Weighted clusters for the spin-1/2 Heisenberg model on the anisotropic honeycomb lattice, J = (1, 0.5)

Spins 1/2 sit on the infinite anisotropic honeycomb lattice. Its 2D cell has two sites (A1, A2), and A2(−1,0) is A2 shifted by (−1,0) cells. Each cell's three bonds form two symmetry classes:
class 1, J₁ = 1: A1–A2, A1–A2(−1,0) (making chains)
class 2, J₂ = 0.5: A1–A2(0,−1) (making dimers)
H = Σ J Sᵢ·Sⱼ counts each bond once, with ħ = 1. Bound the ground-state energy per site, e.

Bounds are rounded outwards (lower ones down, upper ones up). Unless stated otherwise, gaps and percentages come from the printed numbers.

Let c₁, c₂ be the means of ⟨S·S⟩ over each class. Then e = c₁ + 0.25 c₂. Adding angular momenta shows 2c₁ ≥ −1 on a two-arm star (A1, A2, A2(−1,0)) and 2c₁ + c₂ ≥ −5/4 on a three-arm star (A1, A2, A2(−1,0), A2(0,−1)). Multiplying by 0.25 and 0.25 and summing gives e ≥ −0.5625.

Any state bounds e from above. These repeat a unit along the given cell vectors, perhaps with commuting or disjoint gates on top, so that interval arithmetic can evaluate them on the infinite lattice.
optimized unit | repeated by | e ≤
two unentangled spins | (1,0) (0,1) | −0.3125 + 10⁻⁶
two spins with 3 commuting gates exp(−iθSᶻSᶻ), one a bond, in local axes | (1,0) (0,1) | −0.4483
one 16-site cluster | (3,−1) (1,−3) | −0.4492
one 16-site cluster joined by three 4-site gates | (3,−2) (1,2) | −0.4650

For Anderson's cluster bound, spread one cell's total couplings, 2 for c₁ and 0.5 for c₂, over the matching terms in a cluster, to make an operator W. Averaged over its symmetry copies, ⟨W⟩ = 2e in the ground state, so e ≥ λ/2 for its lowest eigenvalue λ. The weights can be tuned, and other terms added with weights that cancel over equivalent places, since neither changes that average. These are six of 44 clusters tried with tuned weights, each the best trade-off of bound and simplicity in its size range, except IV, picked as a weaker contrast:
I, A1 with its three neighbours: A1, A2(0,−1), A2, A2(−1,0)
II, A1 with its three neighbours and four further sites: A1, A2(0,−1), A2, A2(−1,0), A1(0,1), A1(−1,1), A1(1,0), A1(−1,0)
III, A1 with its three neighbours and seven further sites: A1, A2(0,−1), A2, A2(−1,0), A1(0,1), A1(−1,1), A2(−1,1), A1(0,−1), A1(1,−1), A1(1,0), A1(−1,0)
IV, a class-2 bond with its four neighbours and six further sites: A1, A2(0,−1), A2, A1(0,−1), A2(−1,0), A1(1,−1), A1(0,1), A1(−1,1), A2(0,−2), A2(1,−2), A2(−1,1), A1(1,−2)
V, A1 with its three neighbours and nine further sites: A1, A2(0,−1), A2, A2(−1,0), A1(0,1), A1(−1,1), A2(−1,1), A1(0,−1), A1(1,−1), A1(1,0), A1(−1,0), A2(1,0), A2(−2,0)
VI, a hexagon with its six neighbours and four further sites: A1, A2, A1(1,0), A2(1,−1), A1(1,−1), A2(0,−1), A1(0,1), A2(1,−2), A1(0,−1), A2(1,0), A2(−1,0), A1(2,−1), A1(−1,0), A1(2,0), A2(−1,−1), A2(2,−1)

The table has certified lower bounds on e, with the number of free weights in brackets. The gap is from a row's best bound to the best trial state's energy, relative to that energy's magnitude, 0.4650.
cluster | sites | bonds by class | equal weights | tuned weights | added pair terms | added four-site terms | gap | seconds
I | 4 | 2+1 | −0.5411 | none free | none free | none free | 16% | <0.1
II | 8 | 4+3 | −0.5373 | −0.5123 (2) | −0.5031 (7) | −0.5027 (25) | 8.1% | 0.2
III | 11 | 8+3 | −0.5262 | −0.5037 (4) | −0.4946 (17) | −0.4933 (147) | 6.1% | 31
IV | 12 | 8+5 | −0.5740 | −0.5362 (2) | −0.5218 (7) | −0.5186 (33) | 12% | 2
V | 13 | 10+3 | −0.5455 | −0.4996 (5) | −0.4928 (25) | not run | 6.0% | 2
VI | 16 | 12+6 | −0.5245 | −0.4934 (4) | −0.4888 (16) | not run | 5.1% | 20
On VI, tuned weights close 52% of the gap from −0.5245 and added pair terms 7.7%. The 11 sites of III beat the 12 of IV by 0.0253.

Number the sites of VI from 1 to 16. Each row's terms share its weight evenly.
for | terms | equal weight | mean in a ground state of that W | tuned weight
c₁ | 1–2, 2–3, 4–5, 5–6 | 2/3 | −0.389 | 1.13
c₁ | 1–11, 3–10, 4–12, 6–9 | 2/3 | −0.381 | 0.71
c₁ | 9–15, 10–14, 11–13, 12–16 | 2/3 | −0.562 | 0.16
c₂ | 1–6, 3–4 | 1/6 | −0.289 | 0.39
c₂ | 2–7, 5–8 | 1/6 | −0.386 | 0.12
c₂ | 13–15, 14–16 | 1/6 | −0.294 | −0.01
Equal weights let c₁ be −0.562 on 9–15 but −0.381 on the equivalent 1–11. Tuning gives these two terms the weights 0.040 and 0.18, and both means become −0.429 in a mixture of the tuned W's lowest states. For total Sᶻ = 0, 1, 2, 3, 4, W's lowest levels are −0.9866, −0.9828, −0.9737, −0.9417, −0.8792, and no other sector goes below the least of them. With these rounded weights, interval Cholesky factorization proves W ≥ −0.9867, so e ≥ −0.4934.

That optimum still tells apart operators that the lattice makes equivalent. Added terms equalize the sets (a), (b) and (c) in turn, each the best of up to four tried, using five of the twelve further free weights.
set | added terms | mean just before its turn | weight
(a) | S·S on 1–12, 3–9, 4–11, 6–10 | 0.139 | −0.08
(a) | S·S on 2–15, 2–16, 5–13, 5–14 | 0.157 | 0.04
(a) | S·S on 7–13, 7–14, 8–15, 8–16 | 0.232 | 0.04
(b) | S·S on 1–4, 3–6 | −0.157 | 0.05
(b) | S·S on 1–15, 3–16, 4–14, 6–13 | −0.160 | 0.01
(b) | S·S on 7–10, 7–11, 8–9, 8–12 | −0.201 | −0.06
(c) | S·S on 1–14, 3–13, 4–15, 6–16 | 0.160 | −0.17
(c) | S·S on 9–12, 10–11 | 0.175 | 0.17
The six earlier weights are now 1.24, 0.68, 0.08, 0.33, 0.18, −0.01. With this rounding, W ≥ −0.9790, so e ≥ −0.4895, a gain of 0.0039. With unrounded weights, the three steps bring 66%, 16% and 18% of the gain. The table's −0.4888 comes from a separate certificate, with all 16 free weights tuned to seven decimals.

The best lower bound is the table's entry for VI with added pair terms, whose certificate isn't printed. So −0.4888 ≤ e ≤ −0.4650, which is 0.1525 to 0.1763 below the unentangled state's −0.3125. Quantum Monte Carlo on 968 sites at temperature 1/40 gives an uncertified −0.4729 ± 0.0001, 67% of the way from the lower bound to the upper.
uncertified mean | optimum of cluster VI | best trial state | difference × coefficient in e
c₁ | −0.4309 | −0.4196 | 0.0113
c₂ | −0.2317 | −0.1816 | 0.0125
The last column adds up to 0.0238, which is cluster VI's gap.

Retuning cluster V, without added terms, at other values of J₂ gives these bounds, beside its uncertified means:
J₂ | e ≥ | c₁ | c₂
−0.1 | −0.4601 | −0.46 | 0.09
0.1 | −0.4611 | −0.45 | −0.13
0.3 | −0.4774 | −0.45 | −0.19
0.7 | −0.5274 | −0.42 | −0.31
0.9 | −0.5610 | −0.40 | −0.36
1.3 | −0.6453 | −0.34 | −0.48
Used as a trial state at another J₂, the original ground state has energy e + (0.5 c₂)(J₂ − 0.5), which can't be below that row's bound. Since e ≤ −0.4650, J₂ = 1.3 gives c₂ ≥ (−0.6453 + 0.4650)/0.4 ≥ −0.451 and J₂ = 0.1 gives c₂ ≤ (−0.4611 + 0.4650)/(−0.2) ≤ −0.019.